Ground-state bootstrap of an anharmonic well in a magnetic field

A spinless particle of unit mass and charge moves in ℝ², with ħ = 1, in a uniform field B = 0.5 across the plane. H = ½(p − A)² + V, with A = ½B(−y, x) and
  V = 0.5x² + 0.1x⁴ + y² + 2x²y².
Bound the ground energy E₀ on both sides.

Bounds, including those on trial energies, are rounded outwards (lower ones down, upper ones up). Widths and growth factors come from the printed numbers, and keep two significant digits.

Expanded,
  H = 0.5p_x² + 0.5p_y² − 0.25xp_y + 0.25yp_x + 0.1x⁴ + 2x²y² + 0.53125x² + 1.03125y².
Means are averaged over the symmetries (x, y) → (−x, −y); y → −y with complex conjugation. The equations of motion are
  i[H, x] = p_x + 0.25y
  i[H, y] = p_y − 0.25x
  i[H, p_x] = 0.25p_y − 0.4x³ − 4xy² − 1.0625x
  i[H, p_y] = −0.25p_x − 4x²y − 2.0625y
and stationarity gives
  O = xy: ⟨xp_y⟩ + ⟨yp_x⟩ − 0.25⟨x²⟩ + 0.25⟨y²⟩ = 0
  O = xp_x: (80⟨p_x²⟩ + 20⟨xp_y⟩ + 20⟨yp_x⟩ − 32⟨x⁴⟩ − 320⟨x²y²⟩ − 85⟨x²⟩)/80 = 0
  O = yp_y: (16⟨p_y²⟩ − 4⟨xp_y⟩ − 4⟨yp_x⟩ − 64⟨x²y²⟩ − 33⟨y²⟩)/16 = 0
No operator lowers the ground energy, so ⟨O†[H, O]⟩ ≥ 0:
  O = x − iy: −⟨xp_y⟩ + ⟨yp_x⟩ + 0.25⟨x²⟩ + 0.25⟨y²⟩ + 1 ≥ 0
  O = p_x + ip_y: (−20⟨p_x²⟩ − 20⟨p_y²⟩ + 32⟨x³p_y⟩ − 320⟨x²yp_x⟩ + 320⟨xy²p_y⟩ + 85⟨xp_y⟩ − 165⟨yp_x⟩ + 208⟨x²⟩ + 160⟨y²⟩ + 125)/80 ≥ 0
  O = p_x − ip_y: (20⟨p_x²⟩ + 20⟨p_y²⟩ − 32⟨x³p_y⟩ + 320⟨x²yp_x⟩ − 320⟨xy²p_y⟩ − 85⟨xp_y⟩ + 165⟨yp_x⟩ + 208⟨x²⟩ + 160⟨y²⟩ + 125)/80 ≥ 0
  O = p_x − ix: (−160⟨p_x²⟩ + 40⟨xp_y⟩ − 40⟨yp_x⟩ − 64⟨x⁴⟩ − 640⟨x²y²⟩ − 74⟨x²⟩ + 320⟨y²⟩ + 165)/160 ≥ 0
  O = p_y − iy: (−32⟨p_y²⟩ + 8⟨xp_y⟩ − 8⟨yp_x⟩ − 128⟨x²y²⟩ + 64⟨x²⟩ − 66⟨y²⟩ + 49)/32 ≥ 0
Products of x and p are Weyl-ordered.

The lowest Landau level and V ≥ 0 give E₀ ≥ 0.25. With mixed moments, H equals 1.24 + 2x²y² + Σ v†Gv, where the positive pivots of G's Gaussian elimination show that it is a sum of squares:
  v = (x², 1), G = [0.1, −0.045375; −0.045375, 0.033], pivots ≈ 0.10, 0.012
    v†Gv = 0.1x⁴ − 0.09075x² + 0.033
  v = (p_y, ip_x, iy, x), G = [0.5, −0.098, −0.717, −0.125; −0.098, 0.5, 0.125, 0.556; −0.717, 0.125, 1.03125, 0.162; −0.125, 0.556, 0.162, 0.622], pivots ≈ 0.50, 0.48, 0.0026, 0.0032
    v†Gv = 0.5p_x² + 0.5p_y² − 0.25xp_y + 0.25yp_x + 0.622x² + 1.03125y² − 1.273
So E₀ ≥ 1.24.

By themselves, squares O†O with O above weight 2 add nothing, since their leading terms can't cancel. They count in the rows that impose both ⟨O†O⟩ ≥ 0 and ⟨O†[H, O]⟩ ≥ 0. The weights are 1 for x and y and 2 for each momentum. The table has the least and greatest ⟨H⟩ that the constraints allow, for all O up to a weight, from exactly checked semidefinite duals. The width between them is relative to E₀ − min V ≈ 1.49.

constraints | free moments | lower | upper | width | seconds
squares only | 9 | 1.25 | none | — | 0.04
both, weight 2 | 7 | 1.25 | 2.11 | 0.58 | 0.08
both, weight 3 | 15 | 1.4894 | 1.510 | 0.014 | 0.1
both, weight 4 | 24 | 1.490948 | 1.49121 | 1.8×10⁻⁴ | 0.3
both, weight 5 | 39 | 1.49096161 | 1.49096192 | 2.1×10⁻⁷ | 0.9

A trial state with 46 oscillator states a mode gives E₀ ≤ 1.49096165. With constraints left out at weight 3, each bound's distance from the opposite end of the best interval, [1.49096161, 1.49096165], grows by the factor in brackets:

restriction | lower | upper
momenta appear in no product | 1.4861 (×3.1) | 2.00 (×27)
no O above weight 2 mixes variables | 1.28 (×140) | 1.96 (×25)
⟨O†[H, O]⟩ ≥ 0 only to weight 2, stationarity kept | 1.25 (×150) | 2.11 (×33)
⟨O†O⟩ only to weight 2 | 1.26 (×150) | 1.97 (×25)

With ⟨H⟩ at most the trial state's energy, the constraints bound other means, beside uncertified values.

mean of | certified at weight 3 | an optimum with squares only
L = xp_y − yp_x | [0.0015, 0.0038] | 0.0034
x² + y² | [0.6066, 0.6116] | 0.80
x² − y² | [0.0415, 0.0437] | 0.10
(x² + y²)² | [0.712, 0.730] | not fixed

The trial states (x + iy)ᵐ exp(−(x² + y²)/4v) have energies
  m = 0: 0.25/v + 1.5625v + 2.3v² ≤ 1.509 at v = 0.29
  m = 1: 0.5/v − 0.25 + 3.125v + 6.9v² ≤ 2.949 at v = 0.27
At B = 0, weight 3 and a trial state put the ground energy in [1.4706, 1.4722], so the diamagnetic shift is in [0.01876, 0.02037]. In other fields, at weight 3:

B | E₀ | ⟨xp_y − yp_x⟩
0.25 | [1.475, 1.496] | [−0.004, 0.008]
0.75 | [1.512, 1.533] | [−0.001, 0.013]
1 | [1.544, 1.565] | [0.001, 0.015]